Sobolev-type inequalities for a Coulomb-plus-linear potential in three dimensions

(a) A particle in three dimensions has H = −∇² + V with V = r/2 − 1/r (ħ²/2m = 1). E₀ is its lowest energy with angular momentum ℓ = 1. Bound E₀ from below by integrals over the classically allowed region.
(b) As in (a), with V = 2r − 1/r.
(c) As in (a), with V = 4r − 1/r.

Bounds are rounded outwards (lower ones down, upper ones up), and integrals are rounded up. Gaps and percentages come from the rounded numbers as printed.

(a) Writing ψ = rYf(r), with Y a spherical harmonic, makes f a radial function in 5 dimensions, with ∇²f = f″ + 4f′/r and weight r⁴.

On the line, a well −v binds with energy at most κ², where κ^(2p − 1) = Cₚ∫vᵖ, C₁ = 1/2, C₂ = 3/16 and C₃ = 5/36 (Keller's sharp form of Sobolev's inequality). In the variable ln r, H ≥ μ says that the well r²(μ − V) binds with κ ≤ 3/2. V increases, so for μ = V(R) it is enough that Cₚ∫r^(2p − 1)(μ − V)ᵖ dr over (0, R) is at most (3/2)^(2p − 1).

With r = Rs, μ − V = a(1 − s) + b(1/s − 1), where a = R/2 and b = 1/R. Let Iₚ = ∫r^(2p − 1)(μ − V)ᵖ over (0, R).

I₁ = R²(a/6 + b/2) = R³/12 + R/2. At R = 2.7, with each term rounded up, that is at most 1.641 + 1.35 = 2.991, within the allowed 3, so E₀ ≥ (1/2)·2.7 − 1/2.7 = 529/540 > 0.979.

I₂ = R⁴(a²/60 + ab/15 + b²/12) = R⁶/240 + R⁴/30 + R²/12. At R = 3.69, with each term rounded up, that is at most 10.52 + 6.18 + 1.14 = 17.84, within the allowed 18, so E₀ ≥ (1/2)·3.69 − 1/3.69 > 1.573.

I₃ = R⁶(a³/504 + 3a²b/280 + 3ab²/140 + b³/60) = R⁹/4032 + 3R⁷/1120 + 3R⁵/280 + R³/60. At R = 3.6, with each term rounded up, that is at most 25.19 + 21 + 6.48 + 0.78 = 53.45, within the allowed 2187/40, so E₀ ≥ (1/2)·3.6 − 1/3.6 = 137/90 > 1.522.

Upper bound. The mean energy of any trial state is at least E₀. The state f = e^(−a²r²/2) has ⟨rⁿ⁺²⟩/⟨rⁿ⟩ = (n + 5)/(2a²) and ⟨r⟩ = 8/(3√π·a), and kinetic energy 5a²/2. So ⟨H⟩ = 5a²/2 + 4/(3√π·a) − 4a/(3√π), which has a minimum near a = 0.587, and a = 3/5 gives E₀ ≤ 9/10 + 20/(9√π) − 4/(5√π) = 9/10 + 64/(45√π) < 1.703.

So 1.573 ≤ E₀ ≤ 1.703, a gap of 15% of the kinetic energy (0.866). Numerically (uncertified) E₀ ≈ 1.6872. On the same scale the lower bounds 0.979, 1.573 and 1.522 miss it by 82%, 13% and 19%, and the upper by 1.8%.

(b) With r = Rs, μ − V = a(1 − s) + b(1/s − 1), where a = 2R and b = 1/R.

I₁ = R²(a/6 + b/2) = R³/3 + R/2. At R = 1.8, with each term rounded up, that is at most 1.944 + 0.9 = 2.844, within the allowed 3, so E₀ ≥ 2·1.8 − 1/1.8 = 137/45 > 3.044.

I₂ = R⁴(a²/60 + ab/15 + b²/12) = R⁶/15 + 2R⁴/15 + R²/12. At R = 2.4, with each term rounded up, that is at most 12.75 + 4.43 + 0.48 = 17.66, within the allowed 18, so E₀ ≥ 2·2.4 − 1/2.4 = 263/60 > 4.383.

I₃ = R⁶(a³/504 + 3a²b/280 + 3ab²/140 + b³/60) = R⁹/63 + 3R⁷/70 + 3R⁵/70 + R³/60. At R = 2.34, with each term rounded up, that is at most 33.39 + 16.47 + 3.01 + 0.22 = 53.09, within the allowed 2187/40, so E₀ ≥ 2·2.34 − 1/2.34 = 12439/2925 > 4.252.

Upper bound. The state f = e^(−a²r²/2) has ⟨rⁿ⁺²⟩/⟨rⁿ⟩ = (n + 5)/(2a²) and ⟨r⟩ = 8/(3√π·a), and kinetic energy 5a²/2. So ⟨H⟩ = 5a²/2 + 16/(3√π·a) − 4a/(3√π), which has a minimum near a = 0.898, and a = 7/8 gives E₀ ≤ 245/128 + 128/(21√π) − 7/(6√π) < 4.695.

So 4.383 ≤ E₀ ≤ 4.695, a gap of 15% of the kinetic energy (2.02). Numerically (uncertified) E₀ ≈ 4.6672. On the same scale the lower bounds 3.044, 4.383 and 4.252 miss it by 80%, 14% and 21%, and the upper by 1.4%.

(c) With r = Rs, μ − V = a(1 − s) + b(1/s − 1), where a = 4R and b = 1/R.

I₁ = R²(a/6 + b/2) = 2R³/3 + R/2. At R = 1.45, with each term rounded up, that is at most 2.033 + 0.725 = 2.758, within the allowed 3, so E₀ ≥ 4·1.45 − 1/1.45 = 741/145 > 5.11.

I₂ = R⁴(a²/60 + ab/15 + b²/12) = 4R⁶/15 + 4R⁴/15 + R²/12. At R = 1.93, with each term rounded up, that is at most 13.79 + 3.7 + 0.32 = 17.81, within the allowed 18, so E₀ ≥ 4·1.93 − 1/1.93 = 34749/4825 > 7.20.

I₃ = R⁶(a³/504 + 3a²b/280 + 3ab²/140 + b³/60) = 8R⁹/63 + 6R⁷/35 + 3R⁵/35 + R³/60. At R = 1.88, with each term rounded up, that is at most 37.26 + 14.23 + 2.02 + 0.12 = 53.63, within the allowed 2187/40, so E₀ ≥ 4·1.88 − 1/1.88 = 8211/1175 > 6.98.

Upper bound. The state f = e^(−a²r²/2) has ⟨rⁿ⁺²⟩/⟨rⁿ⟩ = (n + 5)/(2a²) and ⟨r⟩ = 8/(3√π·a), and kinetic energy 5a²/2. So ⟨H⟩ = 5a²/2 + 32/(3√π·a) − 4a/(3√π), which has a minimum near a = 1.12, and a = 9/8 gives E₀ ≤ 405/128 + 256/(27√π) − 3/(2√π) < 7.67.

So 7.20 ≤ E₀ ≤ 7.67, a gap of 15% of the kinetic energy (3.12). Numerically (uncertified) E₀ ≈ 7.634. On the same scale the lower bounds 5.11, 7.20 and 6.98 miss it by 81%, 14% and 21%, and the upper by 1.2%.